Is Seidl's plan optimal for five electrons with a softened Coulomb repulsion?

On a continuous line, the unit cells from x = 0 to 10 have constant densities ρ = A 0.95, B 0.95, C 0.95, D 0.6, E 0.35, F 0.3, G 0.25, H 0.25, J 0.2, K 0.2. Pairs at distance d repel with w = 1/√(d² + 2.25). V is the least mean repulsion of any plan, a joint distribution of the 5 positions with density ρ.

Bounds on V are rounded outwards (lower ones down, upper ones up), and percentages come from the printed numbers. Numbers after “at least” are rounded down, and those after “within” up, as is the constant κ.

With ∫xρ = 16.7 and ∫x²ρ ≈ 89.37, the mean d² of a pair is at most (1/2)(89.37 − 278.89/5) ≈ 16.8, which would need a fixed centre of mass. As w is falling and convex in d², V ≥ 2.291.

The running totals of ρ are 0.95, 1.9, 2.85, 3.45, 3.8, 4.1, 4.35, 4.6, 4.8, 5. Seidl's plan puts particles where they reach t, t + 1, t + 2, t + 3 and t + 4, for t uniform in (0, 1), moving linearly through
t | positions | repulsion, at the unrounded positions
0 | 0, 1.05, 2.11, 3.25, 5.67 | 3.651
0.1 | 0.11, 1.16, 2.21, 3.42, 6 | 3.583
0.35 | 0.37, 1.42, 2.47, 3.83, 7 | 3.404
0.45 | 0.47, 1.53, 2.58, 4, 7.4 | 3.342
0.6 | 0.63, 1.68, 2.74, 4.43, 8 | 3.213
0.8 | 0.84, 1.89, 2.95, 5, 9 | 3.041
0.85 | 0.89, 1.95, 3, 5.17, 9.25 | 2.998
0.9 | 0.95, 2, 3.08, 5.33, 9.5 | 2.952
0.95 | 1, 2.05, 3.17, 5.5, 9.75 | 2.908
1 | 1.05, 2.11, 3.25, 5.67, 10 | 2.865
Integrating over t gives V ≤ 3.2785. The plan would be optimal if w were convex in d, but w is concave below d ≈ 1.06. The tangent at d = 1.91 stays under w down to 0, and using it on that stretch makes w convex and gives V ≥ 3.2337. The two differ because neighbours come within 1.06.

A plan on cell centres becomes a continuous one, with the same distances, when all particles slide together across their cells. This one gives V ≤ 3.322:
probability | cells | d | repulsion, rounded
0.1 | ABCDF | 1, 2, 3, 5, 1, 2, 4, 1, 3, 2 | 3.886
0.25 | ABCDG | 1, 2, 3, 6, 1, 2, 5, 1, 4, 3 | 3.648
0.05 | ABCDH | 1, 2, 3, 7, 1, 2, 6, 1, 5, 4 | 3.489
0.15 | ABCEH | 1, 2, 4, 7, 1, 3, 6, 2, 5, 3 | 3.233
0.2 | ABCEJ | 1, 2, 4, 8, 1, 3, 7, 2, 6, 4 | 3.100
0.05 | ABDDH | 1, 3, 3, 7, 2, 2, 6, 0, 4, 4 | 3.387
0.05 | ABDFK | 1, 3, 5, 9, 2, 4, 8, 2, 6, 4 | 2.707
0.1 | ACCFK | 2, 2, 5, 9, 0, 3, 7, 3, 7, 4 | 2.878
0.05 | BBDFK | 0, 2, 4, 8, 2, 4, 8, 2, 6, 4 | 2.976

For a lower bound, take any plan and round each coordinate up or down at random, independently and without bias, to a mesh of spacing h. That adds a variance of h²/6 on average, so if w″ ≤ κ the repulsion rises by at most κh²/6 for each pair, or 5κh²/3 in all. Here w″ peaks at d² = 3.375, and κ = 0.06 suffices. Whatever the plan, each cell's weight goes equally to its ends, giving node occupations m. So for any potential u on the nodes, the rounded plan costs at least the mesh bound, Σmu + min(repulsion − Σu), minimized over all their configurations. For h = 1, with an optimal u rounded:
x = 0, 1, 2, 3, 4, 5, 6, 7, 8, 9, 10: m = 0.475, 0.95, 0.95, 0.775, 0.475, 0.325, 0.275, 0.25, 0.225, 0.2, 0.1; u = 0.808, 1.154, 1.277, 1.197, 0.956, 0.738, 0.572, 0.363, 0.222, 0.095, 0
Rounded down, Σmu is 4.6318 and the minimum is −1.3617, with particles at 1, 1, 3, 5 and 9.

Finer meshes, with upper bounds from sliding plans across cells of side h (the best of which stands for V in gap/V), give
h | nodes | mesh bound | 5κh²/3, rounded up | V ≥ | V ≤ | gap/V | time
1 | 11 | 3.270 | 0.100 | 3.170 | 3.322 | 4.6% | 0.03 s
1/2 | 21 | 3.277 | 0.025 | 3.252 | 3.294 | 1.3% | 0.1 s
1/4 | 41 | 3.2771 | 0.0063 | 3.2708 | 3.2818 | 0.34% | 2 s

The best of these bounds are 3.2708 ≤ V ≤ 3.2785, so Seidl's plan is within 0.24%, but not proved optimal. Changing the range in w = 1/√(d² + s), and taking the better of the mesh h = 1/4 and the bounds from Seidl's plan:
s | V ≥ | V ≤ | Seidl's plan | which is
0.25 | 4.2332 | 4.2333 | 4.2333 | optimal, as the tangent at d = 0.64 leaves w unchanged at all its distances
1 | 3.7348 | 3.7452 | 3.7452 | within 0.28%, but not proved optimal
6.25 | 2.5738 | 2.5773 | 2.5803 | too high by at least 0.11%
20.25 | 1.7758 | 1.7769 | 1.7818 | too high by at least 0.27%